Delsarte–Yudin bounds for 6 particles on a circle with the flat-topped repulsion exp(−(r/1.5)³)

N = 6 classical particles lie on the unit circle in ℝ², and r is the chord between two. The energy E sums exp(−(r/1.5)³) over all 15 pairs, and E₀ is its minimum. Particles may coincide.

Bounds, including those on the energy's second difference in N, are rounded outwards (lower ones down, upper ones up). Gaps and the slack on the trial come from the printed bounds.

Write exp(−(r/1.5)³) as f(t), with t = x·y = 1 − r²/2. For a pair at the angle θ put P_k(t) = cos kθ. By the addition theorem, each structure factor S_k = 1 + (1/3) Σ_pairs P_k(t) is a sum of squares. For h = Σ c_k P_k,
E = 18 c₀ − 3 h(1) + Σ_pairs (f − h) + 3 Σ_(k≥1) c_k S_k,
so E₀ ≥ 18 c₀ − 3 h(1) if h ≤ f and c₁, c₂, … ≥ 0. Numerically f = 0.503 + 0.482 P₁ + 0.0582 P₂ − 0.0251 P₃ − 0.0126 P₄ − 0.00320 P₅ − 0.000926 P₆ + … The negative P₃ term rules out h = f.

Linear programs find h, and interval arithmetic proves h ≤ f. The dual optimum (uncertified) gives a particle w partners at each contact point t, and its first negative S_k shows the least degree worth trying next.
degree | t (w) with w ≥ 0.01 | f(t) | lower bound | next S_k ≤ −0.002 (k ≤ 30) | seconds
1 | −0.2 (5) | 0.332 | 4.984 | S₂ = −3.6 | 0.04
2 | −0.5 (4), 1 (1) | 0.214, 1 | 5.5736006 | – | 0.05

The best of 300 descents puts the particles on 3 sites, to within r = 0.02: 3 sites holding 2. Pairs of sites lie at t = −1/2 (×3). Its S_k start 0, 0, 6.0, 0, 0, 6.0. Its verified energy gives 5.5736006 ≤ E₀ ≤ 5.5736007. Random positions average 7.539, so the correlation energy (the amount that the upper bound saves) is 1.965. Relative to the correlation energy, the gap is 30% at degree 1 and under 0.0001% at 2.

A short certificate is exactly
h = 0.47629 + 0.4592 P₁ + 0.0645 P₂,
with h ≤ f proved on 18 subintervals. It has h(1) = 0.99999 against f(1) = 1, so E₀ ≥ 5.573250. Its slack on the trial is 0.000351. From unrounded values, the S_k supply under 0.1% of that. The table shares out the rest, assigning the trial's pairs to the nearest local minimum of f − h.
t | P₁, P₂ | f | h | pairs | share of slack
−0.5 | −0.5, −0.5 | 0.21447 | 0.21444 | 12 | 91.4%
1 | 1, 1 | 1.00000 | 0.99999 | 3 | 8.6%

The same h gives E₀ ≥ 0.238145N² − 0.499995N for every N.
N | lower | trial's sites × occupancy | upper
4 | 1.810 | 4×1 | 1.918
5 | 3.453 | 2×2 + 1×1 | 3.641
6 | 5.573250 | 3×2 | 5.5736007
7 | 8.169 | 1×3 + 2×2 | 8.382
8 | 11.241 | 2×3 + 1×2 | 11.436
With the best bounds for 6, this puts E₀(7) − 2E₀(6) + E₀(5) between 0.47 and 0.88.

Must particles come close? If all pairs have r ≥ r₀, h ≤ f is only needed there, and degree 30 gives E ≥ 5.574150 for r₀ = 0.02. That exceeds the upper bound, so every ground state has a pair with r < 0.02.